Three proposed lower bounds for three attracting masses, 1, 7 and 7

In the 3D continuum (ħ = 1), three particles with masses 1, 7 and 7 have
H = p₁²/2 + p₂²/14 + p₃²/14 − 2/r₁₂ − 5/r₁₃ − 2/r₂₃.
E is the bottom of the spectrum at zero total momentum, with no exchange symmetry imposed.
Test these claims.
(a) The local energy of exp(−7r₁₂/4 − 35r₁₃/8 − 7r₂₃) is −315/16 − (245/32)·cos θ₁ − (7/4)·cos θ₂ − (35/8)·cos θ₃, with θᵢ the angle at i. A triangle's cosines sum to at most 3/2, at 60°, so E ≥ −315/16 − (245/32 + 7/4 + 35/8)/2.
(b) Pair 13 has at least −175/16, and particle 2, with reduced mass 56/15, is bound best when the pair is one point, so E ≥ −175/16 − (56/15)·4²/2.
(c) With reduced masses 7/8, 7/8 and 7/2, no pair can lie below its own ground state, so E ≥ −7/4 − 175/16 − 7.

Final and intermediate bounds are rounded outwards (lower ones down, upper ones up) unless marked otherwise, with their coefficients rounded in the safe direction. Gaps come from the printed bounds.

1. A trial state. Any state's mean energy bounds E from above. Put r₁₂ = x + y, r₁₃ = x + z, r₂₃ = y + z, with volume r₁₂r₁₃r₂₃ dx dy dz. For the weight exp(−αx − βy − γz), let Π = αβγ. In units of 1/Π³, the overlap (the integral of 1) is 2(α + β + γ)(αβ + αγ + βγ) − 4Π, and the integral of 1/r₁₂ is 2α²β² + (α + β + γ)Π. By parts, ψ = e^(−F) has ⟨p²⟩ = ⟨∇²F⟩/2. Take ψ = exp(−r₁₂/2 − r₁₃ − 2r₂₃).
ψ² has (α, β, γ) = (3, 5, 6), Π = 90 and overlap 2·14·63 − 4·90 = 1404. 1/r₁₂ gives 2·15² + 1260 = 1710, 1/r₁₃ gives 2·18² + 1260 = 1908 and 1/r₂₃ gives 2·30² + 1260 = 3060.
Then p₁² gives (1/2)·1710 + 1908 = 2763, p₂² gives (1/2)·1710 + 2·3060 = 6975 and p₃² gives 1908 + 2·3060 = 8028. The kinetic energy is (1/2)·2763 + (1/14)·6975 + (1/14)·8028 = 17172/7 and the net attraction is 2·1710 + 5·1908 + 2·3060 = 19080.
Multiplying the exponents by λ gives ⟨H⟩ ≤ 1.7473λ² − 13.589λ. At λ ≈ 3.889, E ≤ −13.589²/(4·1.7473) ≤ −26.42.

2. A bound that holds. Each of these momenta is conjugate to its pair's separation, and is squared using p₁ + p₂ + p₃ = 0:
k₁₂ = 3p₁/4 − p₂/4, k₁₂² = 3p₁²/4 + p₂²/4 − 3p₃²/16
k₁₃ = 5p₁/6 − p₃/6, k₁₃² = 5p₁²/6 − 5p₂²/36 + p₃²/6
k₂₃ = 3p₂/4 − p₃/4, k₂₃² = −3p₁²/16 + 3p₂²/4 + p₃²/4
The kinetic energy is at least 0.186k₁₂² + 0.459k₁₃² + 0.118k₂₃², term by term:
p₁²: (3/4)·0.186 + (5/6)·0.459 − (3/16)·0.118 ≤ 1/2
p₂²: (1/4)·0.186 − (5/36)·0.459 + (3/4)·0.118 ≤ 1/14
p₃²: −(3/16)·0.186 + (1/6)·0.459 + (1/4)·0.118 ≤ 1/14
As ak² − g/r ≥ −g²/(4a), E ≥ −(4/0.186 + 25/0.459 + 4/0.118)/4 ≥ −27.47.

3. The claims.
(a) comes to about −26.58, which the bounds here don't decide. The argument fails. With unequal weights the equilateral triangle isn't the worst: the cosine terms reach 245/32 + 35/8 − 7/4 ≈ 10.28, not 6.891.
(b) comes to −40.81 (rounded down), and is sound. In Jacobi coordinates the kinetic energy has no cross term, and at fixed r₁₃ the outer part can be shared as 2 : 2 between two atoms.
(c) comes to −19.69 (rounded down), and is false: the trial state lies at least 6.73 below it. At zero total momentum the pairs' kinetic energies add up to the total only with the weights (mᵢ + mⱼ)/15, which are 8/15, 8/15 and 14/15.

Result: −27.47 ≤ E ≤ −26.42. Relative to the trial state's total binding, 26.42, the gaps are 4.0% (shared kinetic energy) and 54.5% (claim (b)).